Building the Kantorovich potential of four dipoles on 7 sites of a triangular lattice

A finite lattice model has four dipoles, at most one per site. Along two unit vectors at 60°, the sites are A (1,0), B (2,0), C (1,1), D (2,1), E (0,2), F (1,2), G (0,3):

  A B
   C D
  E F
   G

The dipolar pair energy 400/r³ is rounded to w = 400, 77, 50, 22 at squared distances r² = 1, 3, 4, 7. The mean occupations are ρ = A 0.5, B 0.3, C 0.5, D 0.8, E 0.95, F 0.75, G 0.2. A plan is a mixture of configurations (lists of occupied sites) with these means, and V is the least mean repulsion of any plan. No quantum state with these occupations has less.

The pair energies are
    B   C   D   E   F   G
A 400 400  77  77  50  22
B     400 400  50  77  22
C         400 400 400  77
D              77 400  50
E                 400 400
F                     400

Given any potential u on the sites, call a configuration's repulsion minus its sum of u its net energy. If c is the lowest of the 35 net energies, averaging gives V ≥ c + Σ u_i ρ_i. Start from the Hartree potential Σ_{j≠i} w_ij ρ_j, rounded: u = A 497, B 830, C 1335, D 742, E 695, F 1028, G 776. The lowest is BCFG, with c = 1376 − 830 − 1335 − 1028 − 776 = −2593, so V ≥ −2593 + 3345.05 = 752.05.

If every lowest configuration has at most k dipoles in a set S, but ρ(S) > k, raising u on S by δ gains δ(ρ(S) − k), until a fuller configuration ties. Each step scans many sets for an S with a large gain. It lists the configurations that are lowest, then one that ties with them soonest and its present net energy.
1. S = DEF has ρ = 2.5 but gets 1 from BCFG. BDEF has 3 there, at 1404 − 830 − 742 − 695 − 1028 = −1891, so δ = 702/2 = 351. Now u = (497, 830, 1335, 1093, 1046, 1379, 776), c = −2944, V ≥ 1278.55.
2. S = CE has ρ = 1.45 but gets 1 from BCFG, BDEF. BCEF has 2 there, at 1727 − 830 − 1335 − 1046 − 1379 = −2863, so δ = 81. Now u = (497, 830, 1416, 1093, 1127, 1379, 776), c = −3025, V ≥ 1315.
3. S = ABCD has ρ = 2.1 but gets 2 from BCEF, BCFG, BDEF. BCDG has 3 there, at 1349 − 830 − 1416 − 1093 − 776 = −2766, so δ = 259. Now u = (756, 1089, 1675, 1352, 1127, 1379, 776), c = −3543, V ≥ 1340.9.
4. S = ACDE has ρ = 2.75 but gets at most 2 from BCDG, BCEF, BCFG, BDEF. ACDG has 3 there, at 1026 − 756 − 1675 − 1352 − 776 = −3533, so δ = 10. Now u = (766, 1089, 1685, 1362, 1137, 1379, 776), c = −3563, V ≥ 1348.4.
5. S = CDF has ρ = 2.05 but gets 2 from ACDG, ADEF, BCDG, BCEF, BDEF. CDEF has 3 there, at 2077 − 1685 − 1362 − 1137 − 1379 = −3486, so δ = 77. Now u = (766, 1089, 1762, 1439, 1137, 1456, 776), c = −3717, V ≥ 1352.25.
6. S = EG has ρ = 1.15 but gets 1 from ACDG, ADEF, BCDG, BCEF, BDEF, CDEF. CDEG has 2 there, at 1404 − 1762 − 1439 − 1137 − 776 = −3710, so δ = 7. Now u = (766, 1089, 1762, 1439, 1144, 1456, 783), c = −3724, V ≥ 1353.3.
7. S = ABCDE has ρ = 3.05 but gets 3 from ACDG, ADEF, BCDG, BCEF, BDEF, CDEF, CDEG. BCDE has 4 there, at 1727 − 1089 − 1762 − 1439 − 1144 = −3707, so δ = 17. Now u = (783, 1106, 1779, 1456, 1161, 1456, 783), c = −3775, V ≥ 1354.15.

The lowest configurations can now be mixed into ρ, and such a plan attains the bound:
probability | configuration | repulsion | sum of u
0.5 | ADEF | 77 + 77 + 50 + 77 + 400 + 400 = 1081 | 4856
0.2 | BCEF | 400 + 50 + 77 + 400 + 400 + 400 = 1727 | 5502
0.15 | CDEG | 400 + 400 + 77 + 77 + 50 + 400 = 1404 | 5179
0.05 | BCDE | 400 + 400 + 50 + 400 + 400 + 77 = 1727 | 5502
0.05 | BCDG | 400 + 400 + 22 + 400 + 77 + 50 = 1349 | 5124
0.05 | CDEF | 400 + 400 + 400 + 77 + 400 + 400 = 2077 | 5852
Hence V = 0.5·1081 + 0.2·1727 + 0.15·1404 + 0.05·1727 + 0.05·1349 + 0.05·2077 = 1354.15, which is 318.29 below the mean field, Σ_{i<j} w_ij ρ_i ρ_j = 1672.44. Relative to that 318.29, the gap was 189% initially, 12% after step 2, 1.8% after step 4 and 0.27% after step 6.

An error in the potential leaves the bound valid, at this price:
change | a lowest configuration | change in c | change in Σ u_i ρ_i | loss
u_E + 5 | ADEF | −5 | 4.75 | 0.25
u_E − 5 | ACDG | 0 | −4.75 | 4.75
u_D + 5 | ACDG | −5 | 4 | 1
u_D − 5 | BCEF | 0 | −4 | 4
u_F + 5 | ADEF | −5 | 3.75 | 1.25
u_F − 5 | ACDG | 0 | −3.75 | 3.75
u_A + 5 | ACDG | −5 | 2.5 | 2.5
u_A − 5 | BCDE | 0 | −2.5 | 2.5